Temple and Schur bounds for Fe₂Cu₂ as a butterfly

Sites 1, 2 are Fe³⁺ (s = 5/2); sites 3, 4 are Cu²⁺ (s = 1/2). H = Σ J Sᵢ·Sⱼ over 5 bonds (model values, cm⁻¹):
J = 80 on 1–4
J = 60 on 2–3
J = 50 on 1–2, 1–3
J = 40 on 2–4
Bound E(S), the lowest energy of total spin S, and find the ground state's spin.

Bounds are rounded outwards (lower ones down, upper ones up), and the squared elements w and the terms of Schur's sum are rounded up. Errors and differences come from the printed numbers.

With S(…) summing spins, H is H₀ = 80 S₁·S₄ + 60 S₂·S₃ + 50 S(1,4)·S(2,3) plus V = −10 S₂·S₄ − 50 S₃·S₄. If S(1,4) and S(2,3) have spins a and b, H₀ has Kambe's levels ε = 15 a(a+1) + 5 b(b+1) + 25 S(S+1) − 665. Piece by piece,
  −10 S₂·S₄ ≥ −10×(5/2)×(1/2) = −12.5
  −50 S₃·S₄ ≥ −50×(1/2)×(1/2) = −12.5
So V ≥ −12.5 − 12.5 = −25.

By Weyl, a sector's nth level is at least its nth ε − 25; ρ is this bound for n = 2. Its first Kambe state has ⟨H⟩ = η ≥ E, where each bond of V adds J × projection factors × the dot product of the groups it joins. V's squared elements w to other states follow from 6j symbols, and only nonzero ones are listed. Temple gives E ≥ η − Σw/(ρ − η) if η < ρ. The Schur complement gives E ≥ L if L < ρ and Σ w/(ε − 25 − L) ≤ η − L.

S = 1, 4 multiplets: (a, b) = (2, 2) at ε = −495, (2, 3) at −465, (3, 2) at −405, (3, 3) at −375.
  η = −495 − 10×(7/6)×(−1/6)×(−5) − 50×(−1/6)×(−1/6)×(−5) = −4480/9, between −497.778 and −497.777, and ρ = −490.
  To (2, 3) at −465: w = (−10 + 50)²×7/648 < 17.29
  To (3, 2) at −405: w = (−7×10 + 50)²×7/648 < 4.321
  To (3, 3) at −375: w = (−10 + 50)²×35/162 < 345.7
  Temple: E ≥ −497.778 − 367.311/7.777 ≥ −545.01, worse than Weyl's −520.
  Schur: L = −502.59 works, as 17.29/12.59 + 4.321/72.59 + 345.7/102.59 ≤ 1.374 + 0.06 + 3.37 = 4.804 ≤ 4.812.

S = 0, 2 multiplets: (a, b) = (2, 2) at ε = −545, (3, 3) at −425.
  η = −545 − 10×(7/6)×(−1/6)×(−6) − 50×(−1/6)×(−1/6)×(−6) = −1645/3, between −548.334 and −548.333, and ρ = −450.
  To (3, 3) at −425: w = (−10 + 50)²×35/144 < 388.9
  Temple: E ≥ −548.334 − 388.9/98.333 ≥ −552.29.
  Schur: L = −552.15 works, as 388.9/102.15 ≤ 3.808 ≤ 3.816.

Diagonalization certifies −500.648 ≤ E(1) ≤ −500.647. Errors from that upper end, relative to η − E ≈ −497.777 + 500.647 = 2.87, with Schur and Ritz keeping the lowest Kambe states exactly:
  Weyl: ≥ −520 (674%)
  Temple: ≥ −545.01 (1546%)
  1 state: ≥ −502.59 (68%), ≤ −497.777 (100%)
  2 states: ≥ −501.53 (31%), ≤ −499.21 (50%)
  3 states: ≥ −501.56 (32%), ≤ −499.27 (48%)
Schur's bound holds at every size, but need not rise with it.
Second-order perturbation theory, −497.777 − 17.29/30 − 4.321/90 − 345.7/120 ≈ −501.28, is too low by 22% of η − E.

For other spins Weyl gives E(2) ≥ −420 from (2, 2), E(3) ≥ −270 from (2, 2), E(4) ≥ −70 from (2, 2), and no less for the rest. So S = 0 is lowest, by between −500.648 + 548.333 = 47.685 and −500.647 + 552.15 = 51.503 cm⁻¹.